A moment hierarchy for spins 1 on a polyhedron of 9 quadrilaterals, 6 pentagons and 1 hexagon

All 22 sites have spin s = 1. H = Σ J Sᵢ·Sⱼ over 36 bonds:
J = 1 on the path 1–2–…–22, 1–8, 1–12, 2–7, 3–12, 4–11, 5–10, 6–9, 8–14, 8–16, 10–17, 10–22, 12–21, 13–20, 15–19, 18–22
It has 3.1×10¹⁰ states and 6 site symmetries. Enclose its ground-state energy E₀.

Bounds are rounded outwards (lower ones down, upper ones up). Gaps and percentages come from the printed bounds.

Luttinger–Tisza. As a matrix, J + diag(μ) ⪰ 0 for μ = 2.84 on {1,9,11}, 2.97 on {2,4,6}, 2.94 on {3,5,7}, 4.49 on {8,10,12}, 2.11 on {13,14,16,17,21,22}, 2.63 on {15,18,20} and 2.39 on {19}. Then H + ½Σ μSᵢ² is a sum of squares, and E₀ ≥ −½Σ μ s(s+1) = −½(3×2.84×2 + 3×2.97×2 + 3×2.94×2 + 3×4.49×2 + 6×2.11×2 + 3×2.63×2 + 2.39×2) ≥ −62.660. With s² instead, unentangled states have ⟨H⟩ ≥ −31.330.

Or split H into solvable pieces and their symmetry images, and add up the minima. S(A) sums the spins on the sites A:
  S₈·S(1,7,9,14,16) ≥ −1×(5 + 1) = −6; likewise S₁₀·S(5,9,11,17,22) and S₁₂·S(1,3,11,13,21)
  S₂·S(1,3,7) ≥ −1×(3 + 1) = −4; likewise S₄·S(3,5,11) and S₆·S(5,7,9)
  0.5 S₁₅·S(14,16,19) ≥ −0.5×1×(3 + 1) = −2; likewise S₁₈·S(17,19,22) and S₂₀·S(13,19,21)
  0.5 S₁₉·S(15,18,20) ≥ −0.5×1×(3 + 1) = −2
  0.5 S₁₃·S(14,20) ≥ −0.5×1×(2 + 1) = −1.5 [6 images]
Pairs in several pieces get their full J: 2×0.5 = 1 on 13–14, 13–20, 15–19 (and pairs equivalent by symmetry). So E₀ ≥ −3×6 − 3×4 − 3×2 − 2 − 6×1.5 = −47. Luttinger–Tisza's optimum would make S₈·S(1,7,9,14,16) ≈ −9.0, below its minimum.

Singlets on 1–8, 2–7, 3–12, 4–11, 5–10, 6–9, 13–14, 15–16, 17–18, 19–20, 21–22 give E₀ ≤ −11×2 = −22.

Matrix-product states of spin 1 keeping 10, 30, 100 and 300 multiplets (23 s) certify E₀ ≤ −38.358, −39.252, −39.436 and −39.450. From below, minimize ⟨H⟩ over moments that obey ⟨O†O⟩ ≥ 0 for O in a growing span of operators, and two commutator conditions that any ground state meets. Quadratics are Sᵢ·Sⱼ, Sᵢ×Sⱼ and the symmetric traceless tensors SᵢᵃSⱼᵇ (also with i = j). Gaps are relative to the best trial energy, −39.450:
  the identity and the 22 spins, which is Luttinger–Tisza with the best μ (50 moments, <0.1 s): E₀ ≥ −62.622, gap 59%
  + quadratics on the 36 bonds (534 moments, 0.2 s): E₀ ≥ −41.978, gap 6.4%
  + ⟨[H, Sᵢ·Sⱼ×Sₖ]⟩ = 0 on connected sites, where it needs no new moments (534 moments, 0.1 s): no equation qualifies yet, so no gain
  + ⟨[O†, [H, O]]⟩ ≥ 0 on bonds (562 moments, 0.3 s): no gain at this precision
So −1.9081 ≤ E₀/22 ≤ −1.7931. Entanglement gains at least −31.33 + 39.45 = 8.12, and the enclosure's width, 2.528, is 31% of that.

The quadratics gain 20.644 in reaching −41.978. That bound falls to −45.914 (19% of the gain lost) without Sᵢ·Sⱼ, falls to −58.568 (80% of the gain lost) without Sᵢ×Sⱼ and barely changes without the tensors.

Uncertified mean ⟨Sᵢ·Sⱼ⟩ in the last relaxation (trial state in brackets), for 48 of the 231 pairs:
  distance 1: −1.354 (−1.313) on 3 pairs like 1–2, −1.104 (−1.083) on 6 pairs like 1–8, −1.280 (−1.228) on 6 pairs like 2–3, −1.162 (−1.168) on 3 pairs like 3–12, −1.036 (−0.823) on 6 pairs like 8–14, −1.039 (−1.154) on 3 pairs like 13–14, −1.258 (−1.113) on 6 pairs like 13–20
  distance 2: 1.059 (0.913) on 6 pairs like 1–3
  distance 3: −0.877 (−0.795) on 6 pairs like 1–4
  distance 4: 0.875 (0.710) on 3 pairs like 1–5
The pieces' gap of 19% arises as the trial state's unrounded correlations give S₈·S(1,7,9,14,16) ≈ −5.0 against −6, S₂·S(1,3,7) ≈ −3.77 against −4, 0.5 S₁₅·S(14,16,19) ≈ −1.62 against −2, 0.5 S₁₉·S(15,18,20) ≈ −1.53 against −2 and 0.5 S₁₃·S(14,20) ≈ −1.13 against −1.5.

With ⟨H⟩ at most the trial energy, quadratics and commutators certify that in any ground state ⟨Sᵢ·Sⱼ⟩, averaged over the 6 pairs like 8–14, is in [−1.467, −0.211], out of [−2, 1]. Likewise S(S+1) ≤ 66.6, so the total spin is at most 7.